TM gap above band 3 of a hexagonal photonic crystal of round rods, with plane group p6

Light in the plane of an infinite crystal obeys −∇²E = (2πν)² εE, for the field perpendicular to the plane, where ν is 1 over the vacuum wavelength. The cell is spanned by two unit vectors 120° apart. With centres in fractional coordinates, ε = 12 in discs of radius 0.07 centred at (0.05, 2/3), (1/3, 23/60), (23/60, 0.05), (37/60, 0.95), (2/3, 37/60) and (0.95, 1/3); and ε = 1 elsewhere. Bound max ν₃(k) and min ν₄(k) over the Brillouin zone.

Bounds, including that on |k|, are rounded outwards (lower ones down, upper ones up). So are the percentages that bound gap/midgap, which come from the printed bounds on ν.

Wave vectors are listed in the reciprocal basis, so exp(2πi G·r) is periodic for integers G = (h, j), and |G|² = (4/3)[h² + hj + j²]. The discs fill f = 6×π×0.07²/(√3/2) ≈ 0.10665 of the cell. So ε has mean 2.173 and Fourier coefficients 11 × f F S, where F = 2J₁(x)/x at x = 2π|G| × radius, and S is the mean of exp(−2πi G·r) over the centres. These are the first few, with each entry calculated from unrounded values:

G | G² | x | F | S | coefficient
(1, 0) | 4/3 | 0.51 | 0.968 | −0.097 | −0.111
(1, 1) | 4 | 0.88 | 0.906 | −0.443 | −0.471
(2, 0) | 16/3 | 1.02 | 0.876 | 0.138 | 0.142
(1, 2) | 28/3 | 1.34 | 0.791 | −0.310 | −0.287
(2, 1) | 28/3 | 1.34 | 0.791 | 0.487 | 0.452
(3, 0) | 12 | 1.52 | 0.737 | 0.725 | 0.627
(2, 2) | 16 | 1.76 | 0.660 | −0.386 | −0.299

Write [g] for a function's matrix in the kept plane waves. Ritz's method, with [ε], gives upper bounds. By Cauchy–Schwarz, multiplication by a positive g is at least the operator that is [1/g]⁻¹ on those waves and 0 on the rest. Apply that to g = c − ε, with a constant c > 12. The omitted waves then decouple and see ε = c. So replacing [ε] by c − [1/g]⁻¹ gives lower bounds, so long as each omitted wave has |k + G|² ≥ cν².

Symmetry and time reversal leave 1/6 of the zone, a triangle with corners Γ = (0, 0), K′ = (2/3, −1/3) and K = (1/3, 1/3). There |k| ≤ 0.6667, so c = (least omitted |G| − 0.6667)²/0.77², rounded down, serves up to ν = 0.77. Where a coarse search puts the edges:

waves | next G² | c | ν₃ at Γ | ν₄ at M = (1/2, 0) | time
13 | 16/3 | 4.55 | ≤ 0.671, no lower bound | ≤ 0.736, no lower bound | 3 ms
43 | 52/3 | 20.6 | [0.556, 0.634] | [0.596, 0.673] | 8 ms
121 | 48 | 66.1 | [0.6105, 0.6180] | [0.6494, 0.6567] | 27 ms
349 | 388/3 | 193 | [0.6153, 0.6169] | [0.6539, 0.6555] | 0.3 s

With 349 waves, the symmetry points and corners have:

k | vacuum ν² | ν₃ | ν₄
Γ | 0, 4/3 (×6) | [0.615, 0.617] | [0.654, 0.657]
M = (1/2, 0) | 1/3 (×2), 1 (×2) | [0.565, 0.567] | [0.653, 0.656]
K′ | 4/9 (×3), 16/9 (×3) | [0.447, 0.449] | [0.717, 0.720]

The quadratic form is convex in k. So on a triangle, the top Ritz value in the centre's three lowest states is greatest at a corner, and bounds ν₃ from above. Five triangles give ν₃ ≤ 0.6495:

corners | its ν there
Γ, (1/3, −1/6), (1/6, 1/6) | 0.6495, 0.5931, 0.5931
(1/6, 1/6), (1/3, −1/6), (1/3, 1/12) | 0.5727, 0.6143, 0.5642
(1/6, 1/6), (1/3, 1/12), K | 0.5541, 0.5655, 0.4553
(1/3, −1/6), (1/2, 0), K | 0.6394, 0.5738, 0.5134
(1/3, −1/6), K′, (1/2, 0) | 0.5574, 0.4568, 0.5971

For ν₄, take the lower-bound form, replace it by its tangent in k at the centre, and add a large penalty, of rank three, on its own three lowest states there. The least eigenvalue is then at most ν₄², and concave in k, so it's least at a corner. Five triangles give ν₄ ≥ 0.6179, as the worst cell keeps the better bound that the same test gave on a larger cell, from which it was cut:

corners | its ν there | bound kept from a larger cell
Γ, (1/3, −1/6), (1/6, 1/6) | 0.6370, 0.6493, 0.6495 | –
(1/6, 1/6), (1/3, −1/6), K | 0.6791, 0.5846, 0.6980 | 0.6179 on Γ, (1/3, −1/6), K
(1/3, −1/6), (1/2, 0), (1/3, 1/12) | 0.6628, 0.6474, 0.6439 | –
(1/3, −1/6), K′, (1/2, 0) | 0.6747, 0.7107, 0.6273 | –
(1/3, 1/12), (1/2, 0), K | 0.6623, 0.6336, 0.7090 | –

Now bisect the worst cell repeatedly, each half keeping its parent's bound if that is better.

triangles | max ν₃ ≤ | min ν₄ ≥ | gap/midgap ≥ | time
1 + 1 | 0.6941 | 0.6102 | not proved | 71 ms
5 + 5 | 0.6495 | 0.6179 | not proved | 0.4 s
20 + 20 | 0.6170 | 0.6439 | 4.2% | 1.7 s
20 + 80 | 0.6170 | 0.6536 | 5.7% | 6.4 s
20 + 240 | 0.6170 | 0.6539 | 5.8% | 20 s

So 0.6170 < ν < 0.6539 has no TM mode. Conversely ν₃ ≥ 0.6153 at Γ and ν₄ ≤ 0.6555 at M = (1/2, 0), which encloses both edges and limits the ratio to 6.4%. Before rounding, the cutoff's uncertainty in those two levels makes up nearly all of the enclosures' combined width. Those two Ritz states hold 83% and 77% of their electric energy where ε = 12.

TE modes fill this gap: band 2 runs from below 0.531 at M = (1/2, 0) to above 0.769 at Γ.

With 151 waves and other sizes:

radius | max ν₃ | min ν₄
0.055 | [0.700, 0.713] | [0.733, 0.746]
0.065 | [0.636, 0.646] | [0.673, 0.686]
0.075 | [0.584, 0.592] | [0.622, 0.631]
0.085 | [0.541, 0.549] | [0.579, 0.587]